A one-dimensional cluster A₂BC with contact forces

The real line holds two bosons A of mass 1, one particle B of mass 3 and one particle C of mass 3. H = Σpᵢ²/2mᵢ + Σgᵢⱼδ(xᵢ − xⱼ) over six pairs (ħ = 1), where g(AA) = 2, g(AB) = −1, g(AC) = −2 and g(BC) = −1. Is A₂BC stable, and where is the bottom E of its spectrum?

Decimal bounds, including those on the margin of stability, are rounded outwards (lower ones down, upper ones up). Percentages come from the printed bounds.

A pair of reduced mass μ has the cusp exp(−κ|x|), with κ = −μg: κ(AA) = −2 × 1/2 = −1, κ(AB) = 1 × 3/4 = 3/4, κ(AC) = 2 × 3/4 = 3/2 and κ(BC) = 1 × 3/2 = 3/2. So AB is bound at −½ × 3/4 × 1 = −3/8, AC is bound at −½ × 3/2 × 2 = −3/2 and BC is bound at −½ × 3/2 × 1 = −3/4.

Hall–Post: the internal kinetic energy is the sum of the pairs' relative ones with weights (mᵢ + mⱼ)/8, and each weight divides that pair's energy. Dropping the AA repulsion leaves E ≥ −2 × (3/8)/(1/2) − 2 × (3/2)/(1/2) − (3/4)/(3/4) = −17/2 = −8.5000.

Barta: E is at least the least Hψ/ψ of any positive ψ. The product ψ of the six cusps cancels every δ, and decays in each gap at the rate a = Σκ of the pairs spanning it. With vᵢ = −∂ᵢ ln ψ/mᵢ, the six orderings up to reflection have
ordering | a | v | Hψ/ψ = −Σ½mv² | probability
AABC | 5/4, 9/2, 9/2 | −5/4, −13/4, 0, 3/2 | −25/32 − 169/32 − 27/8 = −151/16 | 55/724
AACB | 5/4, 9/2, 3 | −5/4, −13/4, 1/2, 1 | −25/32 − 169/32 − 3/8 − 3/2 = −127/16 | 165/1448
ABAC | 5/4, 11/4, 9/2 | −5/4, −1/2, −7/4, 3/2 | −25/32 − 3/8 − 49/32 − 27/8 = −97/16 | 45/362
ABCA | 5/4, 11/4, 5/4 | −5/4, −1/2, 1/2, 5/4 | −25/32 − 3/8 − 3/8 − 25/32 = −37/16 | 81/181
ACAB | 5/4, 11/4, 3 | −5/4, −1/2, −1/4, 1 | −25/32 − 3/8 − 1/32 − 3/2 = −43/16 | 135/724
BAAC | 3, 11/4, 9/2 | −1, 1/4, −7/4, 3/2 | −3/2 − 1/32 − 49/32 − 27/8 = −103/16 | 75/1448
The least value, in AABC, proves E ≥ −151/16 = −9.4375. The probabilities go as 1/Πa, and averaging gives E ≤ −3073/724 ≤ −4.2444.

The v need not be a gradient. Squaring ∂ᵢ + mᵢvᵢ proves E ≥ −max Σ½mv² whenever the separation speeds of two neighbours, before and after their exchange, add up to at least −2g: −4 for AA, 2 for AB, 4 for AC and 2 for BC. The optimum rounds to this, with v reversed and negated in mirror images.
ordering | v | Σ½mv²
AABC | −0.43, −2.43, −0.13, 1.09 | 4.8524
AACB | −0.59, −2.59, 0.14, 0.92 | 4.8271
ABAC | −1.35, −0.63, −0.93, 1.39 | 4.8372
ABCA | −1.89, −0.54, 0.46, 2.14 | 4.83065
ACAB | −1.89, −0.73, 0.54, 1.19 | 4.85535
BAAC | −0.86, 0.42, −1.58, 1.26 | 4.8272
In ABCA, for instance, AB has 1.35 + 0.65 = 2 with BACA, BC has 1 + 1 = 2 with ACBA and CA has 1.68 + 2.32 = 4 with ABAC. Hence E ≥ −4.85535.

For an upper bound, let the rate in a gap depend freely on the two groups that it separates: a = 1.6 for A–ABC, 3.1 for B–A₂C, 4.2 for C–A₂B, 4.1 for A₂–BC and 3.2 for AB–AC.
ordering | probability | v | Σ½mv² | contacts Σga
AABC | 0.1064 | −1.6, −2.5, −1/30, 1.4 | 7.347 | 3.2 − 4.1 − 4.2 = −5.1
AACB | 0.1442 | −1.6, −2.5, 1/3, 31/30 | 6.173 | 3.2 − 8.2 − 3.1 = −8.1
ABAC | 0.1364 | −1.6, −8/15, −1, 1.4 | 5.147 | −1.6 − 3.2 − 8.4 = −13.2
ABCA | 0.3579 | −1.6, −8/15, 8/15, 1.6 | 3.413 | −1.6 − 3.2 − 3.2 = −8
ACAB | 0.1847 | −1.6, −8/15, 0.1, 31/30 | 3.313 | −3.2 − 6.4 − 3.1 = −12.7
BAAC | 0.0704 | −31/30, −0.1, −1, 1.4 | 5.047 | −3.1 + 6.4 − 8.4 = −5.1
The unrounded entries give E ≤ −4.5163, and sums of 3, 8 and 24 such functions, with identical particles told apart and then symmetrized, give −4.5420, −4.6157 and −4.6261 (0.80 s).

Against E ≤ −4.6261, relative gaps are 84% for Hall–Post, 104% for Barta and 4.6% for the unrounded v, whose bound is −4.8379 (10 ms). Dropping the AA repulsion lowers that to −6.214. Uncertified, the optimum's multipliers (and the trial state) give probability 0.279 (0.326) to ABCA, 0.149 (0.176) to ACAB and 0.191 (0.160) to AACB, the trial state's three likeliest orderings, while ⟨δ⟩ is 0.35 (0.55) for AA, 1.19 (1.21) for AB, 1.49 (1.47) for AC and 2.04 (2.05) for BC.

The same bound on the fragments gives thresholds of at least −3.4079 for A + ABC, at least −2.3080 for B + A₂C, −15/8 for AB + AC, −3/4 for A₂ + BC and at least −0.5770 for C + A₂B. So A₂BC is stable, by at least 1.2182, or about 26% of |E|.